Magnetization steps of spins 3/2 on a sawtooth chain of 3 triangles

All 7 sites have spin s = 3/2. H = Σ J Sᵢ·Sⱼ over 9 bonds:
J = 1 on 1–2, 1–3, 2–3, 3–4, 3–5, 4–5, 5–6, 5–7, 6–7
Bound the lowest energy E(S) of each total spin. With M the total Sᶻ, which M are provably the ground state's in H − hM?

Bounds on E(S) are rounded outwards (lower ones down, upper ones up), and the largest ε is rounded up. Gaps, steps and percentages come from the printed numbers.

The polarized state has E(21/2) = 9×2.25 = 20.25. A magnon Σ uᵢS⁻ᵢ lowers this by ε if εuᵢ = Σⱼ J sⱼ(uᵢ − uⱼ). Here Σⱼ J sⱼ is 3 on {1,2,4,6,7} and 6 on {3,5}, which leads to ε(ε − 9/2)²(ε² − 9ε + 27/4)(ε² − 9ε + 63/4) = 0. The largest ε is the top root of ε² − 9ε + 27/4, just under 8.1743. With each spin split into 2s spins 1/2, magnons are bosons whose hard cores and SᶻSᶻ repulsion (J > 0) only raise the energy, so E(21/2 − k) ≥ 20.25 − 8.1743k, and ε is the saturation field.

For S = 13/2, split H − 2.5M into solvable pieces, whose minima add up to a lower bound. S(A) sums the spins on the sites A. M′ is a piece's own M:
  0.5 S(1,2,3)² − 2.5M′ is least at spin 3/2: 0.5×3.75 − 2.5×(3/2) = −1.875; likewise S(5,6,7)²
  0.5 S(3,4,5)² is least at spin 1/2: 0.5×0.75 = 0.375
The pieces' fields total 2.5 on 1, 2, 3, 5, 6, 7; 0 on 4. The field missing on single spins costs at most 2.5×(3/2) = 3.75. Subtract the squares' s(s+1) terms, 16.875. The sum is −2×1.875 + 0.375 − 3.75 − 16.875 = −24, so at M = S, E(S) ≥ −24 + 2.5S.

A moment bound minimizes ⟨H⟩ requiring only ⟨O†O⟩ ≥ 0 for spin polynomials O of a given degree (at degree 3, scalars and vectors on connected sites), and that S² acts as S(S+1) in the moments used. From degree 2 it also uses two facts about a sector's lowest state: ⟨[H, Sᵢ·Sⱼ×Sₖ]⟩ = 0, and ⟨[O, [H, O]]⟩ ≥ 0 for O = Σ c Sᵢ·Sⱼ. At S = 13/2 the sizes are 7 (<0.1 s), 61 (<0.1 s) and 183 (0.1 s) moments. Certified bounds on E(S), with the pieces retuned for each S:
S | multiplets | magnons ≥ | pieces ≥ | degree 1 ≥ | degree 2 ≥ | degree 3 ≥ | trial ≤
19/2 | 6 | 12.075 | 11.250 | 3.261 | 12.032 | 12.075 | 12.076
17/2 | 21 | 3.901 | 3.250 | −2.624 | 4.924 | 5.025 | 5.027
15/2 | 56 | −4.273 | −2.750 | −7.249 | −1.047 | −0.857 | −0.853
13/2 | 119 | −12.448 | −7.750 | −10.511 | −5.658 | −5.481 | −5.474
11/2 | 210 | −20.622 | −10.250 | −12.790 | −8.917 | −8.799 | −8.791
9/2 | 315 | −28.796 | −12.750 | −14.567 | −11.211 | −11.034 | −10.860
7/2 | 400 | −36.971 | −14.250 | −15.843 | −12.938 | −12.736 | −12.641
5/2 | 426 | −45.145 | −15.750 | −16.615 | −14.143 | −13.919 | −13.782
3/2 | 364 | −53.319 | −15.750 | −16.876 | −14.786 | −14.567 | −14.261
1/2 | 210 | −61.493 | −15.750 | −16.589 | −14.736 | −14.625 | −14.618

Relative to the spectrum's width, about 20.25 + 14.618 = 34.868, the worst gaps to the trial energies are 134% for magnons (at S = 1/2), 6.5% for pieces (at S = 13/2), 25% for degree 1 (at S = 19/2), 1.5% for degree 2 (at S = 3/2) and 0.88% for degree 3 (at S = 3/2).

M = S is lowest wherever its trial energy − hS is below the lower bound − hS′ of every other spin S′. That proves these steps below saturation:
  M = 1/2 between h = 0 and −14.567 + 14.618 = 0.051
  M = 5/2 between h = −13.782 + 14.567 = 0.785 and −12.736 + 13.782 = 1.046
  M = 7/2 between h = −12.641 + 13.919 = 1.278 and −11.034 + 12.641 = 1.607
  M = 9/2 between h = −10.86 + 12.736 = 1.876 and −8.799 + 10.86 = 2.061
  M = 11/2 between h = −8.791 + 11.034 = 2.243 and −5.481 + 8.791 = 3.31
  M = 13/2 between h = −5.474 + 8.799 = 3.325 and −0.857 + 5.474 = 4.617
  M = 15/2 between h = −0.853 + 5.481 = 4.628 and 5.025 + 0.853 = 5.878
  M = 17/2 between h = 5.027 + 0.857 = 5.884 and 12.075 − 5.027 = 7.048
  M = 19/2 between h = 12.076 − 5.025 = 7.051 and 20.25 − 12.076 = 8.174
The widest of these, at 13/21 of the full M, spans 16% of the saturation field. The table leaves M = 3/2 undecided.